Quantum free energy of scalar vibrations on a three-dimensional net with coordination 4 and 6 at T = 1/2

The infinite net has sites A, B and C in each cell (r₁,r₂,r₃). The bonds are A–B, A–B(−1,1,0), A–C(0,0,−1), A–C(0,1,−1), B–B(0,0,1), B–C, B–C(1,0,0) and their translates, where a bare letter means cell 0. Each site has one displacement u, with mass 1. Bonds have energy ½κ(u − u′)², with κ = 1 on every bond. With ħ and Boltzmann's constant 1, bound W, the excess of the quantum over the classical free energy per mode.

Bounds are rounded outwards (lower ones down, upper ones up), and the gaps between them come from the printed numbers.

W is the mean of g = T ln(sinh y/y), y = √x, over the eigenvalues x = ω² of D, the matrix of force constants. As a sum of T ln(1 + x/ν²) over Matsubara frequencies ν, g(x) has derivatives of alternating sign. The absolute entries of D map the site weights (1, 2, 1) to (10, 20, 10), at most 10 times as much, so x ≤ 10.

Summing the squares in a row of Dᵏ gives the diagonal of D²ᵏ.
At A and C, D²: 4² + 4×1² = 20; D⁴: 20² + 2×10² + 2×8² + 2×2² + 12×1² = 748; D⁶: 116² + 2×86² + 2×56² + 2×30² + 2×16² + 8×14² + 2×12² + 2×4² + 4×3² + 6×2² + 28×1² = 38808.
At B, D²: 6² + 6×1² = 42; D⁴: 42² + 2×12² + 4×10² + 4×2² + 14×1² = 2482; D⁶: 316² + 2×121² + 4×86² + 4×30² + 2×18² + 8×16² + 4×14² + 12×3² + 4×2² + 26×1² = 165952.

For k = 0, 1, …, the moments mₖ = ⟨xᵏ⟩ begin 1, 14/3, 82/3, 548/3, 1326, 30524/3, 243568/3, 2000096/3. The means of (10 − x)xᵏ begin 16/3, 58/3, 272/3, 1502/3, 9256/3, 61672/3.

A Gauss, Radau or Lobatto rule replaces the spectrum by a few weighted nodes with the same moments up to order K, fixing none, one or both ends of x's range as nodes. The others are the roots of a polynomial that is orthogonal under the weight which vanishes at those ends. The rule integrates a Hermite interpolant of g, whose remainder has one sign, so rules with a node at 0 give lower bounds and the others upper bounds.
K = 1: Lobatto gives (8/15) g(0) + (7/15) g(10), so W ≥ 0.307.
   Gauss gives g(14/3), so W ≤ 0.342.
K = 2: Radau gives (25/123) g(0) + (98/123) g(41/7), so W ≥ 0.3327.
   Radau gives (128/153) g(29/8) + (25/153) g(10) ≈ 0.22773 + 0.10752, so W ≤ 0.3353.
K = 3: Lobatto gives (247/2040) g(0) + 0.77632 g(136/29) + (79/770) g(10) ≈ 0 + 0.26647 + 0.06751, so W ≥ 0.33398.
   Gauss, from the roots of 25x² − 248x + 474, gives 0.561749 g(2.58479) + 0.438251 g(7.33521) ≈ 0.112011 + 0.222285, so W ≤ 0.33430.
K = 4: Radau, from the roots of 237x² − 2689x + 6473, gives 0.06216 g(0) + 0.617027 g(3.46604) + 0.32081747 g(7.8799495) ≈ 0 + 0.1612385 + 0.1729470, so W ≥ 0.334185.
   Radau, from the roots of 247x² − 2064x + 3283, gives 0.431069 g(2.13722) + 0.514140 g(6.21905) + 0.0547914 g(10) ≈ 0.0719453 + 0.2262219 + 0.0360540, so W ≤ 0.334222.
K = 5: Lobatto, from the roots of 3283x² − 32076x + 65407, gives 0.04030 g(0) + 0.5157423 g(2.899741) + 0.405321 g(6.87059) + 0.03863536 g(10) ≈ 0 + 0.1144068 + 0.1943731 + 0.0254229, so W ≥ 0.334202.
   Gauss, from the roots of 1207x³ − 18154x² + 77203x − 84550, gives 0.296240 g(1.69385) + 0.50096 g(4.8905) + 0.2028013 g(8.456230) ≈ 0.039680 + 0.178487 + 0.116041, so W ≤ 0.334208.

Gaps are relative to the last row's midpoint, W ≈ 0.334.
K | W ≥ | W ≤ | gap/W
6 | 0.33420603 | 0.33420668 | 0.00019%
7 | 0.334206314 | 0.334206411 | 2.9×10⁻⁵%
These rules and 16 exact moments took 0.08 s. The Wigner–Kirkwood series begins 7/18 − 41/540 + 274/8505 − 221/12600 ≈ 0.3276. At K = 6, knowing only x ≤ 20 gives W ≤ 0.33420711, and having no ceiling W ≤ 0.33420792, which multiply the gap by 1.7 and 2.9.

Doubling the mass of every B changes the moments to 1, 11/3, 33/2, 499/6, 10771/24, …, and K = 7 then gives 0.270279512 ≤ W′ ≤ 0.270279536. The reduced isotopic partition-function ratio r per B has ln r = 3(W − W′)/T, so 0.38356066 ≤ ln r ≤ 0.38356140, where Bigeleisen and Mayer's first-order formula gives 0.500.